Classical Heisenberg spins on the stretched diamond lattice, with J₁ and J₂

The infinite stretched diamond lattice has sites (0,0,0), (1,1,1), repeated with periods (2,2,0), (2,−2,0) and (2,0,2), with metric R² = x² + y² + 3z². Each site has a classical unit vector S in three dimensions, and H = Σ J Sᵢ·Sⱼ, counting each pair once, with couplings labelled by symmetry class.

class | R² | example | pairs per site
1 | 5 | (0,0,0) to (1,1,1) | 2
2 | 8 | (0,0,0) to (2,2,0) | 2

Bound the ground-state energy per site, E₀, for (J₁, J₂) = (6, 1), (−20, 3), (−20, 13) and (3, 2).

Decimal bounds are rounded outwards (lower ones down, upper ones up). Gaps come from the printed bounds.

The Luttinger–Tisza method relaxes |S| = 1 on every site to ⟨|S|²⟩ = 1 on average. The energy is then a quadratic form in Fourier modes, so E₀ ≥ min λ(k), where λ is the lowest eigenvalue of Λ = ½ Σ J e^(ik·r), summed over the separations r from one sublattice to another. Here k·r = ux + vy + wz, and the sublattices are those of (0,0,0) and (1,1,1). The nonzero upper entries are
Λ₁₁ = Λ₂₂ = 2J₂ cos 2u cos 2v
Λ₁₂ = 2J₁(cos u cos v cos w − i sin u sin v sin w)

Symmetric points of the zone, with some exact eigenvalues, are:
k₁ = (0°, 0°, 0°): 2J₂ − 2J₁, 2J₁ + 2J₂
k₂ = (90°, 0°, 0°): −2J₂ (×2)
k₃ = (0°, 0°, 90°): 2J₂ (×2)
k₄ = (90°, 0°, 45°): −2J₂ (×2)
k₅ = (45°, 45°, 45°): −J₁, J₁

For (6, 1), in terms of each class's mean C = ⟨Sᵢ·Sⱼ⟩, the energy per site is E = 12C₁ + 2C₂ ≥ −14. A squared sum of the spins a, b, c, … of a cluster is never negative, and averaging it over the cluster's symmetry images constrains these means. Brackets give the classes of its pairs. Elaborate squares can do better than simple ones, but are listed only where they match the best bound from λ.
On the triangle a (0,0,0), b (2,2,0), c (1,1,1) [ac, bc in class 1; ab in 2], ⟨|a + b + 2c|²⟩ = 6 + 8C₁ + 2C₂, so L₁ = 3 + 4C₁ + C₂ ≥ 0. So E + 10 = 2L₁ + 4(1 + C₁) ≥ 0.
In floating point, λ = −10, −2, 2, −2, −6 at the symmetric points. The least found is −10, at k₁.
Collinear spins at azimuth k·r + φ on the site at r (one φ for each sublattice), with k = (0°, 0°, 0°), φ = (0°, 180°), all at polar angle 90° (as whenever none is given), have C = (−1, 1) and E = −10. So E₀ = −10. Relative to the size of the upper bound, the gaps were 40% (bonds) and 0 (squares). The lower bound used only ⟨|S|²⟩ = 1, so it holds for every mode. The uniform mode has eigenvalue 14, so at magnetization M, E ≥ −10 + 24M², and a field h ≥ 48, which adds −hM, saturates the spins.

For (−20, 3), E = −40C₁ + 6C₂ ≥ −46.
On the sites of L₁, ⟨|2c − a − b|²⟩ = 6 − 8C₁ + 2C₂, so L₂ = 3 − 4C₁ + C₂ ≥ 0. So E + 34 = 6L₂ + 16(1 − C₁) ≥ 0.
Here λ = −34, −6, 6, −6, −20 at the symmetric points. The least found is −34, at k₁.
Collinear spins with k = (0°, 0°, 0°), φ = (0°, 0°) have C = (1, 1) and E = −34. So E₀ = −34. The gaps were 35% (bonds) and 0 (squares).

For (−20, 13), E = −40C₁ + 26C₂ ≥ −66.
On the sites of L₁, L₃ = ⟨|a + b − c|²⟩ = 3 − 4C₁ + 2C₂ ≥ 0. So E + 36 = 10L₃ + 6(1 + C₂) ≥ 0.
Here λ = −14, −26, 26, −26, −20 at the symmetric points. The least found is −33.6923, at k = (67.4°, 0°, 0°). A grid of N steps along each reciprocal period misses at most B(2π/N)²/8, where B sums bounds on Λ's second derivatives in those phases. With B = 51, the grids N = 8, 64, 8192 (refined only where needed, in interval arithmetic) have the least λ = −33.6921, −33.6921, −33.6923, and so prove E₀ ≥ −37.7, −33.754, −33.6924, in 0.2 s.
Coplanar spins with k = (67.4°, 0°, 0°), φ = (0°, 0°) have C = (0.38430, −0.70463) and E ≤ −33.6923. So −33.6924 ≤ E₀ ≤ −33.6923. The gaps were 96% (bonds), 6.8% (squares) and 0.00030% (Luttinger–Tisza, all from the grid and rounding).

For (3, 2), E = 6C₁ + 4C₂ ≥ −10.
On the sites of L₁, L₄ = ⟨|a + b + c|²⟩ = 3 + 4C₁ + 2C₂ ≥ 0. So E + 11/2 = (3/2)L₄ + (1 + C₂) ≥ 0.
Here λ = −2, −4, 4, −4, −3 at the symmetric points. The least found is −41/8, at k = (68°, 0°, 0°). With B = 31/4, the grids N = 8, 64, 8192 have the least λ = −5.1245, −5.1245, −5.1250, and so prove E₀ ≥ −5.73, −5.1339, −5.1251, in 0.2 s.
Coplanar spins with k = (68°, 0°, 0°), φ = (0°, 180°) have C = (−0.3746066, −0.7193398) and E ≤ −5.1249. So −5.1251 ≤ E₀ ≤ −5.1249. The gaps were 95% (bonds), 7.3% (squares) and 0.0039% (Luttinger–Tisza, all from the grid and rounding).